The 5fφ level of LiHe⁴⁺ at R = 2 bohr

An electron in ℝ³ has H = −½Δ − 3/r_A − 2/r_B in atomic units, with A and B fixed 2 apart. In ξ = (r_A+r_B)/2 and η = (r_B−r_A)/2, 5fφ has axial angular momentum m = 3, one node in ξ and no node in η. We enclose the 5fφ eigenvalue E.

Bounds are rounded outwards (lower ones down, upper ones up). Gaps and percentages come from the printed numbers, unless stated otherwise.

At R = 0 the level is the 5f state of charge 5, at −1/2. At large R, 5fφ becomes A's n = 5 parabolic state with n₁ = 1, n₂ = 0, at −9/50. The united-atom series −1/2 + (1/105)R² estimates −0.4619, without proof.

With E = −(1/2)p², 2r_Ar_B(H−E) splits into
X = −∂(ξ²−1)∂ + 9/(ξ²−1) + p²(ξ²−1) − 10ξ on ξ > 1 and Y = −∂(1−η²)∂ + 9/(1−η²) + p²(1−η²) − 2η on |η| < 1.
Let α be X's second eigenvalue, and β Y's lowest. Both grow with p, and they cancel at the p of 5fφ. So any p and λ with α ≥ λ ≥ −β prove E ≥ −(1/2)p², and the reverse inequalities prove the reverse.

For a lower bound take p = 0.975 and λ = −12.7, and put ν = 10/2p = 200/39 and x = 1.95(ξ−1). Expand in Laguerre functions, f = x^(3/2) e^(−x/2) Σ cₖLₖ⁽³⁾(x), whose squared norms go as the binomials C(k+3,3). X is the diagonal 3.9(k+2) − ν(ν−1) − 10, plus D†D with D = x d/dx + x/2 − 161/39, minus 8.775/(x+3.9). D†D is a sum of squares that link neighbouring k. The last term is −9/4 plus more squares, since f²x/(x+3.9) is the minimum of (f−d)² + xd²/3.9 over a second series d with coefficients dₖ. Dropping the squares that reach k ≥ 4 can only lower X + 12.7. It leaves a diagonal tail ≥ 2.67 and this form, exact in the proof and rounded here:
−12.92c₀² − 36.08c₁² − 51.20c₂² − 24.41c₃² + (2.628c₀ + 4c₁)² + 4(1.628c₁ + 5c₂)² + 10(0.6282c₂ + 6c₃)² + 2.25(c₀ − d₀)² + 9(c₁ − d₁)² + 22.5(c₂ − d₂)² + 45(c₃ − d₃)² + 2.308(d₀ − d₁)² + 11.54(d₁ − d₂)² + 34.62(d₂ − d₃)².
Gaussian elimination, here and below on the exact form, gives the pivots 4.56 (d₀), −4.87 (c₀), 21.9 (d₁), 16.2 (c₁), 60.3 (d₂), 8.07 (c₂), 55.3 (d₃), 199 (c₃). Each negative one counts an eigenvalue under λ, and with one negative pivot, α ≥ −12.7.

On series Σ (2l+1)uₗPₗ⁽³⁾(η) of associated Legendre functions, Y − 12.7 has the form Σ C(l+3,6)[(2l+1)(l²+l−14.7)uₗ² + 2(l+4)(uₗ−uₗ₊₁)² + 0.950625(l+4)(l+5)(uₗ−uₗ₊₂)²/(2l+3)]. Dropping the squares that reach l ≥ 7 leaves a tail ≥ 41.3 and this symmetric 4×4 band matrix:
l | diagonal | to l+1 | to l+2 | pivot
3 | 1.015 | −14 | −5.915 | 1.02
4 | 503.5 | −112 | −43.56 | 310
5 | 5334 | −504 | – | 5179
6 | 30359 | – | – | 30299
With no negative pivot, β ≥ 12.7 and E ≥ −(1/2)(0.975)² ≥ −0.4754.

For an upper bound keep every square, but set the coefficients with k ≥ 4 or l ≥ 7 to zero, which can only raise α and β. At p = 0.97, λ = −12.8 and ν = 500/97, X + 12.8 gives
−13.11c₀² − 36.90c₁² − 53.46c₂² − 29.31c₃² + (2.655c₀ + 4c₁)² + 4(1.655c₁ + 5c₂)² + 10(0.6546c₂ + 6c₃)² + 20(−0.3454c₃)² + 2.25(c₀ − d₀)² + 9(c₁ − d₁)² + 22.5(c₂ − d₂)² + 45(c₃ − d₃)² + 2.320(d₀ − d₁)² + 11.60(d₁ − d₂)² + 34.79(d₂ − d₃)² + 81.19d₃²,
with pivots 4.57 (d₀), −4.92 (c₀), 22.0 (d₁), 16.0 (c₁), 60.5 (d₂), 3.26 (c₂), 131 (d₃), −99.7 (c₃), so α < −12.8. Y − 12.8 gives Σ C(l+3,6)[(2l+1)(l²+l−14.8)uₗ² + 2(l+4)(uₗ−uₗ₊₁)² + 0.9409(l+4)(l+5)(uₗ−uₗ₊₂)²/(2l+3)], which is about −13 at (u₃, u₄, u₅, u₆) = (23, 1, 0, 0). So β < 12.8 and E < −0.4704.

Keeping N Laguerre and L Legendre terms, and tuning p, gives these bounds on E. The spreads are the distances between the two bounds on α, and on β, at the true p.
N | L | α spread | β spread | lower | upper | gap/(−E) | time
0 | 0 | – | – | −0.755 | none | – | 7 ms
3 | 2 | 2 | 0.9 | −0.505 | −0.469 | 7.6% | 7 ms
4 | 4 | 0.0009 | 7×10⁻⁵ | −0.471339 | −0.471317 | 0.0047% | 7 ms
5 | 4 | 4×10⁻⁵ | 7×10⁻⁵ | −0.4713299 | −0.4713274 | 0.00053% | 10 ms
6 | 6 | 3×10⁻⁶ | 2×10⁻⁹ | −0.471327951 | −0.471327877 | 1.6×10⁻⁵% | 10 ms
8 | 6 | 6×10⁻⁸ | 2×10⁻⁹ | −0.4713279153 | −0.4713279138 | 3.2×10⁻⁷% | 10 ms
The first row, with no squares, solves 12p + 5/p − 25/p² = 2.25. With long cuts but one whole group of squares omitted, the bound is −0.630 without D†D (34% too low), −0.516 without 2(1−η) (9.5% too low), −0.498 without the differences of the dₖ (5.7% too low) and −0.491 without p²(1−η²) (4.2% too low). The estimate −0.4619 was 2.0% too high.

Uncertified, the eigenfunctions of X and Y for 5fφ have ⟨ξ⟩ = 4.262, ⟨ξ²⟩ = 23.92, ⟨η⟩ = 0.057 and ⟨η²⟩ = 0.115. So ⟨1/r_A⟩ = (4.262 + 0.057)/(23.92 − 0.115) = 0.181, ⟨1/r_B⟩ = (4.262 − 0.057)/(23.92 − 0.115) = 0.177. Their unrounded values give ⟨−½Δ⟩ = 0.426 and, by the virial theorem, dE/dR = 0.023.

Changing B's charge at R = 2, cuts that reach a gap of 0.01% before rounding give:
Z_B | p | N | L | E
0 | 0.60 | 5 | 4 | [−0.18001, −0.17999]
0.5 | 0.69 | 5 | 4 | [−0.24103, −0.24102]
1 | 0.79 | 4 | 4 | [−0.31004, −0.31001]
1.5 | 0.88 | 4 | 4 | [−0.38685, −0.38682]
2 | 0.97 | 4 | 4 | [−0.47134, −0.47131]
2.5 | 1.1 | 4 | 4 | [−0.56346, −0.56343]
3 | 1.2 | 4 | 2 | [−0.66318, −0.66315]